Hydrogen in a hard sphere with a magnetic field

In atomic units and without spin, H = ½(p + A)² − 1/r, with A = 0.45(−y, x, 0), in the continuum ball r < 3, with ψ = 0 at its wall. Enclose E, the lowest level with L_z = 0 and odd parity in z. Levels are counted within that sector.

Bounds are rounded outwards (lower ones and floors down, upper ones up). Gaps come from the printed numbers.

Split off U = 0.10125(x² + y²), which is at least 0 in the ball. The rest, including 0.45L_z, separates, and local energies bound its first levels:
level | orbital | at least
1 | 2p | 0.481
2 | 4f | 2.203
3 | 3p | 2.516

Try f = r(3 − r)Y(1, 0), where Y(ℓ, m) are normalized spherical harmonics with Condon–Shortley signs.
  (x² + y²)Y(1, 0) = r²[(2/5)Y(1, 0) − (2√21/35)Y(3, 0)], and ⟨r²⟩ = 15/4.
With ⟨½p²⟩ = 7/6 and ⟨1/r⟩ = 7/12, E ≤ 7/6 − 7/12 + 0.15188 ≤ 0.736, and the variance is 0.5738. Temple's bound E ≥ ⟨H⟩ − variance/(ρ − ⟨H⟩) needs a floor ρ under level 2 but above ⟨H⟩, and 2.203 is one.

To raise it, replace U by sU, so that every level rises with s. A floor ρ for one level then stays valid at larger s. There, each negative root of (H − ρ)v = μ(H − ρ)²v in a basis gives a floor ρ + 1/μ for one of the levels below (Lehmann). With 56 polynomials, and each s chosen beforehand from their Ritz values:
s | floor used | new floors, from level 1 | seconds, given the matrices
1 | 2.516 for level 3 | 0.598, 2.390 | 0.002
With ρ = 2.390 as the floor for level 2, the single function f gives about 0.7352 − 0.5738/1.655, so E ≥ 0.38. Four orthogonal functions, each normalized, do better:
function | row of H | row of H² | coefficient
r(3 − r)Y(1, 0) | 0.73521, 0.56547, −0.10990, 0 | 1.11437, 3.44139, −0.45433, −0.24405 | 50
r(3 − r)(r − 15/8)Y(1, 0) | 0.56547, 3.02748, −0.08513, −0.08179 | 3.44139, 16.53977, −0.74164, −1.16728 | −10
r³(3 − r)Y(3, 0) | −0.10990, −0.08513, 2.85424, 1.43530 | −0.45433, −0.74164, 13.23864, 26.61705 | 4
r³(3 − r)(r − 9/4)Y(3, 0) | 0, −0.08179, 1.43530, 7.14405 | −0.24405, −1.16728, 26.61705, 103.34624 | −1
That mixture has ⟨H⟩ ≈ 1577.84709/2617 ≈ 0.60292, ⟨H²⟩ ≈ 979.39868/2617 ≈ 0.37424 and variance 0.0107, so 0.5969 ≤ E ≤ 0.6030.

Lehmann's lower bound is Temple's for the best mixture. Here it and Ritz's upper bound use polynomials in r, x, y and z that vanish at the wall, and Δ ≈ 1.79 is the distance to level 2.
degree | functions | Lehmann from 2.203 | Lehmann from 2.390 | Ritz | gap/Δ | seconds, given the matrices
2 | 1 | 0.34 | 0.38 | 0.74 | 0.20 | 0.003
3 | 2 | 0.5952 | 0.5964 | 0.6034 | 0.0039 | 0.002
4 | 4 | 0.5961 | 0.5968 | 0.5994 | 0.0015 | 0.003
5 | 6 | 0.59803 | 0.598069 | 0.598152 | 4.6e-5 | 0.003
6 | 9 | 0.598113 | 0.5981310 | 0.5981387 | 4.3e-6 | 0.003
8 | 16 | 0.598134838 | 0.598134848 | 0.598134887 | 2.2e-8 | 0.004

The best function has ⟨x² + y²⟩ ≈ 1.10 (f has 1.50), and its largest weights are 0.99760 on Y(1, 0), 0.00239 on Y(3, 0) and 2.0e-6 on Y(5, 0) (uncertified).

Scaling the applied field:
factor | steps in s | level 2's floor before | after | lower | upper
0.1 | 0 | 2.203 | 2.203 | 0.48248 | 0.48249
0.3 | 0 | 2.203 | 2.203 | 0.49229 | 0.49230
0.7 | 0 | 2.203 | 2.203 | 0.54007 | 0.54008
1 | 1 | 2.203 | 2.390 | 0.59813 | 0.59814
1.3 | 1 | 2.203 | 2.486 | 0.67215 | 0.67216